Effective mass along ∇x from the ground state's density, in a face-centred cubic lattice with space group F4̄3c

In the infinite continuum, H = −∇² + (∇²√ρ)/√ρ has ground state √ρ, where

ρ = 1 + 0.5 C₁ + 0.2 C₂
C₁ = sin 2x sin 2y sin 2z
C₂ = cos 5x cos 3y cos z − cos 5x cos y cos 3z + cyclic

For small k along ∇x the lowest band is φ|k|². Bound φ = m/m*, which is also a mean-field condensate's superfluid fraction at this density. “+ cyclic” adds the two images, under x → y → z → x, of all the terms before it in its sum.

Bounds and percentage ranges are rounded outwards (lower limits down, upper ones up). Percentages come from the printed numbers.

For periodic u, the state √ρ exp(iκ(x + u)) has energy κ²J, where J = ⟨ρ|∇(x + u)|²⟩ is a mean over the cell. The best u is exact to order κ², so φ = min J. Subdividing the cell proves 0.35 ≤ ρ ≤ 1.65, so φ ≥ 0.35. By Cauchy–Schwarz, any conserved current also gives a lower bound. A uniform one gives φ ≥ 1/⟨1/ρ⟩ ≥ 0.91, and straight streamlines (Leggett) the mean of each line's harmonic mean, φ ≥ 0.92. At fixed x, ρ averages to 1, so no u(x) improves on φ ≤ 1.

Any u has a residual r = ∇·ρ∇(x + u), and correcting it would lower J by exactly ⟨r (−∇·ρ∇)⁻¹ r⟩. Replacing ρ there by its extremes puts the minimum between J − R/0.35 and J − R/1.65, where R = ⟨r (−∇²)⁻¹ r⟩. These 23 waves are needed, with −∇²f = tf:

wave | t | mean square
f₁ = cos 2x sin 2y sin 2z | 12 | 1/8
f₂ = sin 5x cos 3y cos z − sin 5x cos y cos 3z | 35 | 1/4
f₃ = sin 3x cos 5y cos z − sin 3x cos y cos 5z | 35 | 1/4
f₄ = sin x cos 5y cos 3z − sin x cos 3y cos 5z | 35 | 1/4
f₅ = cos x sin 3y sin z − cos x sin y sin 3z | 11 | 1/4
f₆ = sin 4x | 16 | 1/2
f₇ = cos 3x sin 3y sin z − cos 3x sin y sin 3z | 19 | 1/4
f₈ = sin 4x cos 4y + sin 4x cos 4z | 32 | 1/2
f₉ = cos 5x sin 3y sin z − cos 5x sin y sin 3z | 35 | 1/4
f₁₀ = cos 3x sin 5y sin z − cos 3x sin y sin 5z | 35 | 1/4
f₁₁ = cos x sin 5y sin 3z − cos x sin 3y sin 5z | 35 | 1/4
f₁₂ = cos 3x sin 5y sin 3z − cos 3x sin 3y sin 5z | 43 | 1/4
f₁₃ = sin 4x cos 4y cos 4z | 48 | 1/8
f₁₄ = cos x sin 7y sin z − cos x sin y sin 7z | 51 | 1/4
f₁₅ = cos 7x sin 3y sin z − cos 7x sin y sin 3z | 59 | 1/4
f₁₆ = cos 3x sin 7y sin z − cos 3x sin y sin 7z | 59 | 1/4
f₁₇ = cos x sin 7y sin 3z − cos x sin 3y sin 7z | 59 | 1/4
f₁₈ = cos 7x sin 5y sin z − cos 7x sin y sin 5z | 75 | 1/4
f₁₉ = cos 5x sin 7y sin z − cos 5x sin y sin 7z | 75 | 1/4
f₂₀ = cos x sin 7y sin 5z − cos x sin 5y sin 7z | 75 | 1/4
f₂₁ = cos 7x sin 5y sin 3z − cos 7x sin 3y sin 5z | 83 | 1/4
f₂₂ = cos 5x sin 7y sin 3z − cos 5x sin 3y sin 7z | 83 | 1/4
f₂₃ = cos 3x sin 7y sin 5z − cos 3x sin 5y sin 7z | 83 | 1/4

∇x·∇C₁ = 2 f₁ and ∇x·∇C₂ = −5 f₂ + 3 f₃ − f₄. So u = 0 has r = f₁ − f₂ + 0.6 f₃ − 0.2 f₄ and R = 1²×(1/8)/12 + 1²×(1/4)/35 + 0.6²×(1/4)/35 + 0.2²×(1/4)/35 ≈ 0.02042, giving 0.941 ≤ φ ≤ 0.988. Next vary u in f₁.

−∇·(C₁∇f₁) = f₆ − 2 f₈ + 3 f₁₃
−∇·(C₂∇f₁) = −(3/2) f₅ − (1/2) f₇ + (3/4) f₉ + (3/4) f₁₀ + (3/4) f₁₁ + (5/2) f₁₂ − (7/2) f₁₄ + (9/4) f₁₅ − (9/4) f₁₆ − (9/4) f₁₇ + (13/4) f₁₈ − (13/4) f₁₉ + (13/4) f₂₀ + (15/4) f₂₁ − (15/4) f₂₂ + (15/4) f₂₃

With coefficient c₁, J = 1 − 0.25 c₁ + 1.5 c₁². Near its minimum, u = 0.083 f₁ has J ≈ 0.9896 and
r = 0.004 f₁ − f₂ + 0.6 f₃ − 0.2 f₄ + 0.0249 f₅ − 0.0415 f₆ + 0.0083 f₇ + 0.083 f₈ − 0.01245 f₉ − 0.01245 f₁₀ − 0.01245 f₁₁ − 0.0415 f₁₂ − 0.1245 f₁₃ + 0.0581 f₁₄ − 0.03735 f₁₅ + 0.03735 f₁₆ + 0.03735 f₁₇ − 0.05395 f₁₈ + 0.05395 f₁₉ − 0.05395 f₂₀ − 0.06225 f₂₁ + 0.06225 f₂₂ − 0.06225 f₂₃.
Then R ≈ 0.0103 (its largest parts being 69% from f₂, 25% from f₃ and 2.8% from f₄), so 0.960 ≤ φ ≤ 0.984. The best u has the symmetry of ∇x·∇ρ, and all such waves up to a cutoff give:

symmetrized waves in u | J ≤ | φ ≥ | φ ≤ | width/(1 − φ) | time
27 with t ≤ 35 | 0.9794 | 0.9774 | 0.9790 | 7.5% | 2 ms
64 with t ≤ 59 | 0.9793 | 0.9777 | 0.9789 | 5.6% | 6 ms
148 with t ≤ 107 | 0.97881 | 0.97833 | 0.97871 | 1.8% | 9 ms
296 with t ≤ 171 | 0.978641 | 0.978578 | 0.978627 | 0.23% | 34 ms

So 1.021839 ≤ m*/m ≤ 1.021891. Second order in ρ − 1 gives 1 − 0.02042, which is provably too high, by 4.4% to 4.7% of 1 − φ.

Changing the modulation gives:

ρ | second order | certified φ
1 + 0.25 C₁ + 0.1 C₂ | 0.9949 | [0.9948, 0.9949]
1 + 0.2 C₂ | 0.9900 | [0.9896, 0.9897]
1 + 0.5 C₁ | 0.9896 | [0.9893, 0.9894]